Is there a gap in a dipole-conserving chain of thin-torus type?

Each site of an infinite chain has the states |0⟩, |1⟩, and H = Σhᵢ, where hᵢ acts on 4 consecutive sites as P₁ + P₂, with orthogonal projectors on
P₁: 2|0110⟩ − |1001⟩
P₂: the span of |0111⟩, |1110⟩, |1111⟩
Bound Δ, the infimum of the positive spectrum over all finite defects and domain walls between zero-energy states.

All bounds are rounded outwards (lower ones down, upper ones up). The percentage after “at least” comes from the printed bounds, and is rounded down.

The moves conserve the count N(1). Up to period 3, the repeating patterns on which no term acts are 0 and 01.

Upper bounds. H maps a finite defect in such patterns only to other shapes and positions of it, and any positive level among these is at least Δ (z is the Bloch phase per step, tried at ±1). A search of hundreds of defects for low levels gave these examples:
- …000 111 000… cannot move. On it H = 2.
- …000 11 000… and …000 1001 000… form a closed class, which stays in place. On it 5H = [[4,−2], [−2,1]]. Here there is 1 zero mode, and the next level is 1.
- …0101 10 0101… only hops, in steps of 2. On it 5H = 5 − 2z − 2z⁻¹. At z = 1 this is 1/5.

On 5 sites, h₁+h₂ splits the strings on which it acts into connected classes:
00110 01001 (and 3 more with this spectrum): [[4,−2], [−2,1]]/5, eigenvalues 0, 1
00111 (and 3 more with this spectrum): 1
01110 (and 3 more with this spectrum): 2

On 7 sites, h₁+h₂+h₃+h₄ has these classes:
0000110 0001001 (and 5 more with this spectrum): [[4,−2], [−2,1]]/5, eigenvalues 0, 1
0000111 (and 7 more with this spectrum): 1
0001110 (and 16 more with this spectrum): 2
0010110 0011001 0100101 (and 7 more with this spectrum): [[4,−2,0], [−2,5,−2], [0,−2,1]]/5, eigenvalues 0, 3/5, 7/5
0011011 0100111 (and 3 more with this spectrum): [[4,−2], [−2,6]]/5, characteristic polynomial 5x² − 10x + 4, eigenvalues (5 − √5)/5, (5 + √5)/5
0011110 (and 7 more with this spectrum): 3
0110001 1000110 1001001: [[4,0,−2], [0,4,−2], [−2,−2,2]]/5, eigenvalues 0, 4/5, 6/5
0110110 0111001 1001110: [[8,−2,−2], [−2,11,0], [−2,0,11]]/5, characteristic polynomial (5x − 11)(5x² − 19x + 16), eigenvalues (19 − √41)/10, 11/5, (19 + √41)/10
0110111 1001111 (and 1 more with this spectrum): [[9,−2], [−2,11]]/5, characteristic polynomial 5x² − 20x + 19, eigenvalues (10 − √5)/5, (10 + √5)/5
0111110 (and 3 more with this spectrum): 4

Lower bounds. Let εₘ be the least nonzero level of m consecutive terms with open ends. Terms more than 3 apart commute, so their products are ≥ 0, and ‖h‖ ≤ 1. Squaring the block and adding its translates, as Knabe did, then gives Δ ≥ (mεₘ − 3²)/(m − 3), which no length below makes positive. A semidefinite program also finds a γ for which H² − γH splits into positive m-term pieces and positive distant products, so Δ ≥ γ.
m | largest matrix | εₘ ≥ | in the class of | unknowns in the program | γ | seconds
4 | 3 | 0.5527 | 0011011 | 36 | 0.199999 | 0.2
5 | 6 | 2/5 | 01101011 | – | not run | 0.04
6 | 6 | 2/5 | 001101011 | – | not run | 0.1
7 | 10 | 0.3301 | 0110101011 | – | not run | 0.2
8 | 10 | 0.3301 | 00110101011 | – | not run | 0.4
9 | 20 | 0.2920 | 011010101011 | – | not run | 0.6

A short certificate, checked exactly, is M = (1/3){h₁,h₂} + (1/2){h₂,h₃} + (1/6){h₃,h₄} + (1/2){h₁,h₃} + (1/2){h₂,h₄} + {h₁,h₄} + ΣᵢΣ_P aᵢ(P) Pᵢ ≥ 0, where h = ΣP:
projector | a₁, a₂, a₃, a₄ | 1 − Σa
P₁ | 1/5, 1/5, 1/5, 1/5 | 1/5
P₂ | 1/2, −1/2, −1/2, 13/10 | 1/5
The anticommutators have total weight 1 at each distance up to 3, as in H², and farther terms commute and have products ≥ 0. So the translates of M add up to at most H² − (1/5)H, and Δ ≥ 1/5. On the tightest classes of connected states on which a term acts, M is
0000110 0001001 (and 5 more with this spectrum): [[4,−2], [−2,1]]/25, eigenvalues 0, 1/5
0000111 (and 3 more with this spectrum): 13/10
0001110 (and 5 more with this spectrum): 17/15
0010110 0011001 0100101 (and 7 more with this spectrum): [[4,−6,2], [−6,9,−3], [2,−3,1]]/25, eigenvalues 0 (×2), 14/25
0011011 0100111 (and 1 more with this spectrum): [[8,−14], [−14,77]]/50, characteristic polynomial 250x² − 425x + 42, eigenvalues 0.105, 1.59
0011100 (and 3 more with this spectrum): 0
0110001 1000110 1001001: [[4,4,−4], [4,4,−4], [−4,−4,4]]/25, eigenvalues 0 (×2), 12/25
0110110 0111001 1001110: [[120,−75,−75], [−75,98,12], [−75,12,133]]/75, characteristic polynomial 5625x³ − 26325x² + 29360x − 5099, eigenvalues 0.212, 1.39, 3.08
0110111 1001111: [[459,−162], [−162,266]]/150, characteristic polynomial 150x² − 725x + 639, eigenvalues 1.16, 3.67
0111000 (and 5 more with this spectrum): 2/3
0111100 (and 3 more with this spectrum): 13/6
1101100 1110010 (and 1 more with this spectrum): [[8,−14], [−14,37]]/50, characteristic polynomial 50x² − 45x + 2, eigenvalues (9 − √65)/20, (9 + √65)/20
1110000 (and 3 more with this spectrum): 1/2
1110110 1111001: [[339,−162], [−162,196]]/150, characteristic polynomial 150x² − 535x + 268, eigenvalues 0.603, 2.96

The certificate meets the last defect's level, so Δ = 1/5 exactly. The level ε₉ exceeds Δ by at least 46%.